10 repelling beads joined by 9 springs into a star with arms of 1, 2, 3 and 3 springs

Classical beads a to j move in three dimensions. Each of the springs ab, bc, cd, de, df, dh, fg, hi, ij has the energy r²/2, and each of the 45 pairs of beads adds 1/r³, r being their distance. Springs can cross. Enclose the lowest energy E₀.

Bounds are rounded outwards (lower ones down, upper ones up), the best c down, and energies in other dimensions up. Gaps come from the printed bounds.

For any w > 0, 1/r³ ≥ m(w) − wr²/2 with m = (5/2)(w/3)^(3/5), and equality at w = 3/r⁵. Giving each pair a weight w leaves Σ m(w) plus a quadratic form in the positions, with the matrix Ω = L − L(w), where L is the springs' graph Laplacian and L(w) that of the weights. So Ω ⪰ 0 proves E₀ ≥ Σ m(w).

Equal weights. The degrees are 1, 2, 2, 4, 1, 2, 1, 2, 2, 1, and det(λ − L) = λ(λ³ − 5λ² + 6λ − 1)(λ⁶ − 13λ⁵ + 62λ⁴ − 137λ³ + 144λ² − 66λ + 10). Its lowest nonzero root, 0.19806, must cover the eigenvalue 10w of L(w), so w = 0.0198 (rounded down) and E₀ ≥ 5.53.

Paths. There are 9, 11, 11, 9, 4, 1 pairs at graph distances D = 1, 2, 3, 4, 5, 6. Try w = c/D⁵. By Cauchy–Schwarz a pair's r² is at most D times the sum of r² along a shortest path, so it loads each spring there by c/D⁴, shared equally among such paths. The loads, divided by c, are
cd dh: 1 + 4/16 + 6/81 + 6/256 + 3/625 + 1/1296 = 1.3531
df: 1 + 4/16 + 5/81 + 4/256 + 2/625 = 1.3306
de: 1 + 3/16 + 3/81 + 2/256 = 1.2323
bc hi: 1 + 2/16 + 4/81 + 5/256 + 3/625 + 1/1296 = 1.1995
fg: 1 + 1/16 + 3/81 + 2/256 + 2/625 = 1.1105
ab ij: 1 + 1/16 + 1/81 + 3/256 + 2/625 + 1/1296 = 1.0905
Loads up to 1 keep Ω ⪰ 0, so c ≈ 0.739. The unrounded c gives m ≈ 1.0786, 0.1348, 0.0399, 0.0169, 0.0086, 0.0050 and E₀ ≥ 11.82. Testing Ω directly allows c = 0.8134, for 12.52.

Free weights. E is convex in the Gram matrix of the beads, so its minimum in 9 dimensions is easy to find, and its unrounded distances give the best w, here rounded down.
pairs | D | r | w | m
ab ij | 1 | 1.268 | 0.914 | 1.22528
bc hi | 1 | 1.299 | 0.81 | 1.13962
cd dh | 1 | 1.368 | 0.627 | 0.97730
de | 1 | 1.333 | 0.713 | 1.05565
df | 1 | 1.362 | 0.641 | 0.99033
fg | 1 | 1.277 | 0.885 | 1.20180
ac hj | 2 | 2.567 | 0.0268 | 0.14742
bd di | 2 | 2.666 | 0.0222 | 0.13167
ce eh | 2 | 2.172 | 0.062 | 0.24384
cf fh | 2 | 2.253 | 0.0516 | 0.21840
ch | 2 | 2.282 | 0.0484 | 0.21017
dg | 2 | 2.638 | 0.0234 | 0.13589
ef | 2 | 2.159 | 0.0639 | 0.24829
ad dj | 3 | 3.934 | 0.00318 | 0.04103
be ei | 3 | 3.295 | 0.00772 | 0.06986
bf fi | 3 | 3.408 | 0.00652 | 0.06313
bh ci | 3 | 3.455 | 0.00609 | 0.06060
cg gh | 3 | 3.391 | 0.00668 | 0.06405
eg | 3 | 3.258 | 0.00816 | 0.07222
ae ej | 4 | 4.480 | 0.00166 | 0.02778
af fj | 4 | 4.610 | 0.00144 | 0.02551
ah cj | 4 | 4.666 | 0.00135 | 0.02454
bg gi | 4 | 4.393 | 0.00183 | 0.02945
bi | 4 | 4.489 | 0.00164 | 0.02758
ag gj | 5 | 5.492 | 0.0006 | 0.01509
ai bj | 5 | 5.610 | 0.000539 | 0.01415
aj | 6 | 6.653 | 0.00023 | 0.00849
Ω has the diagonal 0.05, 0.229, 0.36, 1.318, 0.072, 0.291, 0.065, 0.36, 0.229, 0.05, and exact elimination finds only the positive pivots 0.05, 0.08, 0.09, 0.164, 0.002, 0.136, 0.0004, 0.05, 0.003. So E₀ ≥ 12.9878. Weights of 14 digits (<0.01 s) give 12.993569, and with the best of 150 descents in 3D,
12.993569 ≤ E₀ ≤ 12.993570.

Relative to the upper bound, the gap is 57% with equal weights, 9.0% with paths, 3.6% with the best c and under 0.0001% with free weights. The relaxed optimum spans 3 dimensions (numerically), with Σx² = 34.8, 17.8, 3.92 along its principal axes. The best energies found in 1D (21.1588) and in 2D (13.1533) obey the same bound.